An infinite flat honeycomb sheet of SnSe, with a cell of 7.9 bohr and model ions

The sheet has two axes of 7.9 bohr at 120°, and each cell holds Sn at (1/3, 2/3, 0) and Se at (2/3, 1/3, 0), given as two fractions of those axes and a height z in bohr. The atoms are clamped model ions, with Z = 4, r_c = 1.1 for Sn, and Z = 6, r_c = 0.85 for Se. They repel as point charges, and attract an electron by −Z[erf(2r/r_c + 2) + erf(2r/r_c − 2)]/2r. Electrons, N = 10 per cell, move in all of three-dimensional space with kinetic energy p²/2 and repulsion 1/r (atomic units). Bound the ground-state energy per cell, e, in the limit of large periodic supercells.

Bounds are rounded outwards (lower ones down, upper ones up). Gaps and percentages come from the printed numbers.

From below. Replace the repulsion by erf(r/s)/r with s = 1.6, which is smaller and has a positive Fourier transform. Its energy then lies above its tangent at any reference charge (Onsager). Neutralize each ion by Gaussian clouds ∝ exp(−r²/w²), with the charges Sn 4 (w = 2.4); Se 6 (w = 1.7). The electrons become independent, and a cloud of charge q adds q erf(r/√(w² + s²))/r to its ion's potential, which makes it short-ranged:

r | 0.5 | 1 | 2 | 3 | 4
Sn | 1.1 | −0.090 | −0.63 | −0.19 | −0.050
Se | 1.4 | −1.4 | −0.68 | −0.14 | −0.023

The constants per cell are −N/(s√π) = −3.526 for the electrons' self-energy, −9.439 for the clouds', and 0.873 from the leftover repulsions Σqq′ erfc(d/√(w² + w′² + s²))/d between sites at distance d. They come from these pairs, at unrounded d:

pair | d | number per cell | energy
Sn–Se | 4.561 | 3 | 0.853
Sn–Sn | 7.900 | 3 | 0.018
Se–Se | 7.900 | 3 | 0.001
others | – | – | 0.0009

Neumann walls can only lower the levels, so cut space at a centred slab of thickness 12. Outside it the potential exceeds −0.0025, so nothing there lies below the Fermi level, −0.0244. Each screened ion's potential is negative from the walls on, so adding its mirror images lowers the potential inside and makes it periodic. Those bands are certified with 1984 cosine and plane waves, where a Schur complement for the others costs 0.0036, and on 81 k-points, where concavity in k costs 0.017. With both allowances they sum to at least −3.258, and the occupied ones, with all but the farthest waves' part of that complement, are:

band | parity | near k = 0 | sampled range | electrons | energy
1 | even in z | −0.684 | −0.684 to −0.666 | 2 | −1.344
2 | even in z | −0.266 | −0.386 to −0.266 | 2 | −0.722
3 | even in z | −0.266 | −0.318 to −0.266 | 2 | −0.581
4 | odd in z | −0.224 | −0.224 to −0.188 | 2 | −0.402
5 | even in z | −0.196 | −0.196 to −0.021 | 1.95 | −0.190
6 | odd in z | 0.037 | −0.024 to 0.037 | 0.05 | −0.001
The energies total −3.240. Concavity, the farthest waves and rounding take off another 0.018.

From above. Take Bloch orbitals that vanish on the walls (1845 waves, periodic parts frozen around each of 25 k-points). Confining the electric field to the slab can only raise its energy (Thomson), which bounds the electrostatics by an Ewald sum over mirror images, whose cores only repel. The freezing damps exchange at separation r by no more than a factor 1 − (r/18)², and what lies beyond is negative and dropped.

trial state | kinetic | ions and Hartree ≤ | exchange ≤ | e ≤ | time
unpolarized | 4.380 | −14.174 | −2.702 | −12.49 | 20 s

The lower bound depends on the clouds as follows, each with its own s. The sums list the three constants in the order above, and gaps are relative to the trial state's exchange energy.

clouds | s | constants + bands | e ≥ | gap to −12.49, over 2.702 | time
points (w = 0) | 2.5 | −2.257 − 11.735 + 0.156 − 3.365 | −17.21 | 175% | 7 s
Sn 4 (w = 2.4); Se 6 (w = 1.7) | 1.6 | −3.526 − 9.439 + 0.873 − 3.258 | −15.35 | 106% | 7 s

At fixed clouds, s trades two losses, measured here in the best trial state: the dropped repulsion erfc(r/s)/r, mirror images included, and the energy of the density's fluctuations about its mean.

s | dropped repulsion | fluctuations | constants + bands | e ≥
0.72 | 0.237 | 5.34 | −7.836 − 10.695 + 0.531 − 0.779 | −18.78
1.1 | 0.564 | 2.84 | −5.129 − 10.212 + 0.642 − 1.465 | −16.17
1.6 | 1.20 | 1.52 | −3.526 − 9.439 + 0.873 − 3.258 | −15.35
2 | 1.86 | 1.02 | −2.821 − 8.786 + 1.136 − 5.215 | −15.69
2.4 | 2.61 | 0.729 | −2.351 − 8.151 + 1.472 − 7.351 | −16.39

The walls can also be moved in. The spreads are the electrons' uncertified rms z.

slab | potential outside ≥ | e ≥ (Neumann) | spread | e ≤ (Dirichlet) | spread
7 | −0.16 | −15.61 | some at the floor | −12.27 | 1.21
10 | −0.015 | −15.37 | 1.35 | −12.47 | 1.39
12 | −0.0025 | −15.35 | 1.33 | −12.49 | 1.43

So −15.35 ≤ e ≤ −12.49, a gap of 0.286 per electron. Per cell it is 106% of the trial exchange energy and 23% of the upper bound's size. Narrowing the slab to 7 costs 0.26 below and 0.22 above, and there the proved floor outside, which is not sharp, limits the Fermi level. At s = 1.6 the two losses make up 42.0% and 53.1% of the gap, and the band sum's allowances 0.7%, which leaves 4.2% for the rest.